Dicke model of 10 + 2 qubits with a diamagnetic term

Qubits with Pauli matrices X, Y, Z form groups of N = 10 and 2, and Σₛ sums over group s. They couple to an untruncated mode through q = a + a† and yₛ = ΣₛXᵢ/√Nₛ. In units of a's quantum,
H = a†a + 0.25Σ₁Zᵢ + 0.5Σ₂Zᵢ + 0.1q² + 0.2qy₁ + 0.3qy₂.
Enclose the ground energy E over all spin sectors, and ⟨q²⟩.

Bounds and percentage ranges are rounded outwards (lower ends down, upper ends up), and product states' energies are rounded up. Gaps and percentage errors come from the printed numbers.

With |A|² = A†A, a†a = |a − a†|²/4 + q²/4 − 1/2, so the commuting coordinates x = (q, y₁, y₂) have the potential xᵀKx/4, with K = [1.4, 0.4, 0.6; 0.4, 0, 0; 0.6, 0, 0]. The qubits' splittings are Δ = 0.5, 1. If each group were an oscillator (Holstein–Primakoff), the squared frequencies would be the eigenvalues of diag(1, 0.5, 1)(K + diag(0, 0.5, 1)), so z³ − 2.65z² + 1.56z − 0.18 = 0 and z ≈ 0.153, 0.632, 1.87. The unrounded roots estimate E as (Σ√z − 2.5)/2 − 3.5 ≈ −3.47426. A product state with ⟨X⟩ = 0, 0, and each mode in its best Gaussian state, gives E ≤ −3.40839. Ritz's method on 1023 permutation-symmetric states about it gives E ≤ −3.47170, a gain of C ≈ 0.0633.

From below, subtract |A|²/4 for one operator A on each mode and each qubit, as if the ground state were a Gaussian in x.
For a: A = (a − a†) + 1.135q + 0.259y₁ + 0.29y₂. Its commutator leaves (1.135 − 1)/2 = 0.0675.
For a qubit of group 1: A = −icY + 0.714(X − y₁/√10) + (0.182q + 0.663y₁ − 0.037y₂)/√10. Its own X has the weight 0.714 + (0.663 − 0.714)/10 = 0.7089, so c = 0.5/0.7089 ≈ 0.705318 makes the commutator supply 0.25Z. In the sum over the group, Σ(X − y/√N)² = N − y² and its cross terms cancel, so the group costs 10(c² + 0.714²)/4 ≤ 2.51818.
For a qubit of group 2: A = −icY + 1.034(X − y₂/√2) + (0.28q − 0.051y₁ + 0.991y₂)/√2. Its own X has the weight 1.034 + (0.991 − 1.034)/2 = 1.0125, so c = 1/1.0125 ≈ 0.98765, and the cost is 2(c² + 1.034²)/4 ≤ 1.02231.
Let W's rows be the linear forms in x that end each A. What is left of K is
K + diag(0, 0.714², 1.034²) − WᵀW = [0.000251, −0.000351, 0.000104; −0.000351, 0.000545, −0.000038; 0.000104, −0.000038, 0.001606].
That is positive semidefinite, with the nonzero pivots 2.5e-4, 5.4e-5, 0.0013, so E ≥ 0.0675 − 2.51818 − 1.02231 = −3.47299.

With more digits, and with parts of W left out:
restriction | lower bound | gap/C | time
no x in the mode's A (adiabatic) | −4.001 | 8.4 | 20 ms
W diagonal | −3.969 | 7.9 | 10 ms
no q in the qubits' A | −3.512 | 0.64 | 20 ms
no y in the mode's A | −3.570 | 1.6 | 20 ms
no restriction | −3.47230 | 0.0095 | 20 ms
The oscillator estimate is too low by 3.0% to 4.1% of C.

Re-optimized squares give H + 0.05q² ≥ −3.42361 and H − 0.01q² ≥ −3.4827. Subtracting E ≤ −3.4717 and dividing shows 0.9618 ≤ ⟨q²⟩ ≤ 1.1 in the ground state, where a's vacuum has 1.

With one thing changed, and C taken afresh in each row:
change | product state's ⟨X⟩ | its energy | oscillator estimate | E | gap/C
mode–qubit couplings × 0.25 | 0, 0 | −3.4083920 | −3.4118566 | [−3.4118528, −3.4118513] | 4.3e-4
× 0.5 | 0, 0 | −3.408392 | −3.422657 | [−3.422585, −3.422563] | 0.0016
× 0.75 | 0, 0 | −3.40839 | −3.44225 | [−3.44181, −3.44167] | 0.0042
× 1.5 | 0.304, 0.472 | −3.419 | unstable | [−3.612, −3.597] | 0.084
× 2 | 0.787, 0.906 | −4.097 | unstable | [−4.258, −4.154] | 1.8
each N × 4 | 0, 0 | −13.90839 | −13.97426 | [−13.97374, −13.97354] | 0.0031
each N × 20 | 0, 0 | −69.908392 | −69.974260 | [−69.974154, −69.974110] | 6.7e-4